A spin-5 Bose gas with collision energies 0, 4, 5, 6, 9, 9: bounds for all particle numbers

N bosons of spin f = 5 share one spatial mode, so each has 11 states. With n_F the number of pairs of total spin F = 0, 2, 4, 6, 8, 10,
H = 4 n₂ + 5 n₄ + 6 n₆ + 9 n₈ + 9 n₁₀.
Bound the ground-state energy E_N for every N, and the energy per pair e = lim 2E_N/N².

Bounds are rounded outwards (lower ones down, upper ones up), and the certificate's constant and x_F terms down. Gaps and percentages come from the printed numbers.

The energy per pair is linear in the fractions x_F of pairs with each F, and any condensate bounds it from above. In one Zeeman state the x_F are squared Clebsch–Gordan coefficients, and the energies are about 9 for |5⟩, 9 for |4⟩, 8.012 for |3⟩, 7.482 for |2⟩, 7.117 for |1⟩ and 6.668 for |0⟩. The lowest has x = (1/11, 50/429, 18/143, 80/561, 490/2717, 15876/46189). Among all superpositions of two Zeeman states, the following have the two lowest interior minima. The state √p |5⟩ + √(1 − p) |−5⟩ has 9 p² + 9 (1 − p)² + (17571/2431) p(1 − p), which is 61329/9724 ≤ 6.3070 at p = 1/2. The state √p |1⟩ + √(1 − p) |−1⟩ has at most 7.11724 p² + 7.11724 (1 − p)² + 11.79005 p(1 − p), which is at most 6.5062 at p = 1/2. A search over all 11 amplitudes finds nothing below the best of these, so e ≤ 6.3070, with x ≈ (0.091, 0.262, 0.126, 0.020, 0.001, 0.500).

For k = 1, …, 10, the rank-k multipole's square, N + 2 Σ R_k(F) n_F with the 6j symbol R_k(F) = 11{5 5 F; 5 5 k}, isn't negative. So G_k = Σ R_k(F) x_F ≥ −1/(N − 1), which tends to 0. Minimizing over the x_F under such conditions bounds e from below. Start from e ≥ 0 at x₀ = 1, and each time impose the violated one that gains most. Only the closest runners-up are named, and bounds come from the unrounded minima.
1. G₁ = (−30 x₀ − 27 x₂ − 20 x₄ − 9 x₆ + 6 x₈ + 25 x₁₀)/30 is −1 there. Imposing G₁ ≥ 0 gives e ≥ 4.9090, at x₀ = 5/11 and x₁₀ = 6/11. In its place, G₃ (which was −1.0) would give 3.8613, G₅ (which was −1.0) would give 3.5056 and G₉ (which was −1.0) would give 3.4210.
2. G₅ = (−156 x₀ + 22 x₂ + 40 x₄ − 59 x₆ + 66 x₈ + 9 x₁₀)/156 is −11/26 there. Imposing G₅ ≥ 0 gives e ≥ 6.2464, at x₀ = 118/913, x₄ = 33/83 and x₁₀ = 432/913. In its place, G₉ (which was −0.45) would give 6.1037, G₇ (which was −0.45) would give 6.0019 and G₃ (which was −0.27) would give 5.7169.
3. G₇ = (−6630 x₀ + 3366 x₂ − 2720 x₄ + 2439 x₆ + 1089 x₈ + 25 x₁₀)/6630 is −0.291 there. Imposing G₇ ≥ 0 gives e ≥ 6.2701, at x₀ ≈ 0.0978, x₂ ≈ 0.2798, x₄ ≈ 0.1127 and x₁₀ ≈ 0.5097.
4. G₃ = (−2730 x₀ − 1232 x₂ + 805 x₄ + 1036 x₆ − 924 x₈ + 900 x₁₀)/2730 is −0.0228 there. Imposing G₃ ≥ 0 gives e ≥ 6.3051, at x₀ ≈ 0.091, x₂ ≈ 0.263, x₄ ≈ 0.126, x₆ ≈ 0.019 and x₁₀ ≈ 0.501. In its place, G₉ (which was −0.013) would give 6.3026.
All 10 now hold. As Σ x_F = 1,
4 x₂ + 5 x₄ + 6 x₆ + 9 x₈ + 9 x₁₀ ≥ 6.30511 + 2.53404 G₁ + 1.27335 G₅ + 0.962617 G₇ + 1.53511 G₃ + 2.01081 x₈,
so for every N, 6.30511 N(N − 1) − 6.305117 N ≤ 2E_N ≤ (61329/9724) N(N − 1). This certificate is rounded.

Unrounded, the best condensate has, for k ≤ 8, G₁ = 0, G₂ ≈ 0.58, G₃ = 0, G₄ ≈ 0.15, G₅ = 0, G₆ ≈ 0.017, G₇ = 0, G₈ ≈ 0.00060. With its energy rounded up to 6.3070, the excess of 0.00189 over 6.30511 comes from the certificate's terms (multiplier times value in the unrounded state), led by 2.01081·0.000920 for x₈ (98%). The other 2% is rounding.

Any q of the bosons have at least the q-particle ground energy, so that energy per pair also bounds e. It can be taken for the plain H, or after subtracting the best multiples of the G_k.
q | levels | e ≥, plain | e ≥, with G_k | gap | time
2 | 6 | 0.0000 | 6.3051 | 0.18% | 1 ms
3 | 18 | 4.4349 | 6.3051 | 0.18% | 0.2 s
4 | 55 | 4.4349 | 6.3052 | 0.17% | 0.5 s
6 | 338 | 5.2822 | 6.3060 | 0.096% | 2 s
Gaps are shares of 485/66 − 6.3070, the gain over the mean pair energy. So 6.3060 ≤ e ≤ 6.3070, with the lower bound from the row q = 6, whose own certificate isn't printed. With the energy capped at that upper bound, the linear program proves that the optimal condensate has 0.090 ≤ x₀ and a spin per boson, √(30 G₁), of at most 0.14.

At finite N, the bounds on E_N are:
N | ≥ (same certificate) | ≥ (linear program at this N) | ≤ (diagonalization) | ≤ (condensate)
5 | 47.2 | 47.2 | 52.8 | 63.1
6 | 75.6 | 75.6 | 79.3 | 94.7
8 | 151.3 | 151.3 | 157.3 | 176.6
9 | 198.6 | 198.6 | 208.2 | 227.1
12 | 378.3 | 378.3 | 388.7 | 416.3